An acceptor in a spherical valence band

The Luttinger parameters are γ₁ = 1 and γ₂ = γ₃ = 0.4. With spin-3/2 matrices J, in effective atomic units, H = p² − 0.4(p·J)² − 1/r. Enclose E, the second level with total angular momentum F = 3/2 and even parity, in the 3D continuum.

Bounds are rounded outwards (lower ones down, upper ones up), and each ε up to which W ≥ 0 is proved is rounded down. Gaps and percentages come from the printed numbers.

The bands' inverse masses are 0.2 and 1.8. The kinetic energy is ½p·Gp for a 12×12 matrix G, whose symmetric choice has eigenvalues −0.6 (×4), 1.4 (×6) and 3 (×2). The momenta commute, so 0.8iε_abc J_c can be added to G_ab for free, which makes them 0.2 (×10) and 5 (×2).

The kinetic energy is at least 0.1p², and the sector's second Coulomb level has n = 2, so E ≥ −1/(2·0.2·2²) ≥ −0.6250.

To prove E ≥ ε, show that H − ε has at most one negative eigenvalue. For a share t of the kinetic energy, write H − ε = [t(p² + λ²)/2 − 1/r] + W. The bracket is diagonal in the Sturmians, which are Coulomb functions with the common exponent λ and ⟨1/r⟩ = 1. Its entries are tλn − 1, with n = radial nodes + ℓ + 1, so only the first few are negative. W is a sum of squares ‖Xψ‖². Projecting each Xψ on a few Sturmians can only lower it, and leaves a finite matrix (Bazley–Fox).

Take t = 0.19, λ = 2.1 and ε = −0.419, so that W = ½p·(G − 0.19)p + 0.00005. Drop the last term, which is positive. Let c₁ to c₁₀ be ψ's coefficients on (nℓ) = 1s, 2s, 3s, 3d, 4s, 4d, 5s, 5d, 6s, 6d. The bracket is nonnegative on all others, and on these it gives
  −0.601c₁² − 0.202c₂² + 0.197c₃² + 0.197c₄² + 0.596c₅² + 0.596c₆² + 0.995c₇² + 0.995c₈² + 1.394c₉² + 1.394c₁₀².
Projected on n ≤ 5, the term in p·(G − t)p adds
  0.8262(c₁ + (31√2/68)c₂ − (3√3/34)c₃ + 1.671c₄ − (4/17)c₅ + 0.9094c₆ − (5√5/34)c₇ + 0.6076c₈ − (5√6/68)c₉ + 0.2977c₁₀)²
  + 1.163(c₂ + (25√6/93)c₃ − 0.2057c₄ − (8√2/31)c₅ + 1.410c₆ − (5√10/31)c₇ + 0.9424c₈ − (5√3/31)c₉ + 0.4617c₁₀)²
  + 1.372(c₃ − (8√10/81)c₄ + (3√3/10)c₅ − (8√15/135)c₆ − (√15/5)c₇ + (8√210/81)c₈ − (3√2/10)c₉ + 0.7012c₁₀)²
  + 0.06209(c₄ + 0.3841c₆ − 0.06458c₈ − 0.03164c₁₀)²
  + 1.276(c₅ − (16√5/81)c₆ − (√6/3)c₉ + 1.349c₁₀)²
  + 0.06872(c₆ + 0.4000c₈ − 0.08238c₁₀)²
  + 0.06247(c₈ + (√6/4)c₁₀)²
  + 0.03643(c₁₀)².
The sum has the diagonal 0.225, 1.30, 2.09, 2.75, 2.44, 3.99, 2.21, 5.22, 2.61, 4.77. Eliminating c₁₀ down to c₁ gives the pivots 4.77, 1.76, 4.25, 1.23, 3.37, 0.985, 2.43, 0.470, 0.026, −0.541. With only one negative pivot, E ≥ −0.419.

Now every square is projected on n ≤ N + 1. The upper bound is Rayleigh–Ritz's on n ≤ N, with its own λ, and both are checked in interval arithmetic.
N | functions | λ | t | lower | upper | gap/binding | seconds, given λ
2 | 2 | 2.1 | 0.195 | −0.436 | −0.12 | 0.82 | 0.09
3 | 4 | 2 | 0.198 | −0.430 | −0.18 | 0.65 | 0.07
5 | 8 | 2 | 0.198 | −0.398 | −0.367 | 0.080 | 0.09
7 | 12 | 2 | 0.195 | −0.3911 | −0.3816 | 0.025 | 0.08
10 | 18 | 2 | 0.19 | −0.3885 | −0.38584 | 0.0069 | 0.08
14 | 26 | 2 | 0.19 | −0.38742 | −0.38649 | 0.0024 | 0.1
20 | 38 | 2 | 0.19 | −0.38697 | −0.386640 | 8.5e-4 | 0.1
28 | 54 | 2 | 0.19 | −0.38680 | −0.386676 | 3.2e-4 | 0.1
40 | 78 | 2 | 0.19 | −0.386725 | −0.3866850 | 1.0e-4 | 0.2
56 | 110 | 2 | 0.19 | −0.386702 | −0.3866861 | 4.1e-5 | 0.4
80 | 158 | 2 | 0.19 | −0.3866917 | −0.3866864 | 1.4e-5 | 0.8
The binding energy obeys 0.3866864 ≤ −E ≤ 0.3866917, and relative gaps use its lower end. The earlier lower bounds fall short of the best upper one by 62% (heaviest mass) and 8.4% (the worked projection).

At N = 80 and λ = 2, a small t leaves more Sturmians with tλn < 1, and a large t makes W ≥ 0 fail sooner:
t | 1/(tλ) | W ≥ 0 is proved up to ε = | lower
0.02 | 25.0 | −0.0400 | −0.38686
0.05 | 10.0 | −0.1000 | −0.386733
0.1 | 5.00 | −0.2000 | −0.386706
0.19 | 2.63 | −0.3800 | −0.3866917

The best Ritz function's moments (uncertified) are ⟨1/r⟩ ≈ 0.773, ⟨r⟩ ≈ 1.99 and ⟨p²⟩ ≈ 3.54. The weights of ℓ = 0 and 2 are 0.7524 and 0.2476.

Other levels, bounded the same way:
sector | level | lower | upper | level − E ≥ | ≤
F = 3/2, odd | 1 | −0.57118 | −0.57116 | −0.18450 | −0.18446
F = 5/2, odd | 1 | −0.32865 | −0.32864 | 0.05803 | 0.05806
F = 5/2, even | 1 | −0.24963 | −0.24961 | 0.13705 | 0.13709
F = 3/2, even | 1 | −1.29016 | −1.29009 | −0.90348 | −0.90339

Varying a factor on γ₂ and γ₃:
factor | binding at least | at most
0.3 | 0.13548 | 0.13550
0.6 | 0.17356 | 0.17358
0.9 | 0.28768 | 0.28769
1 | 0.38668 | 0.38670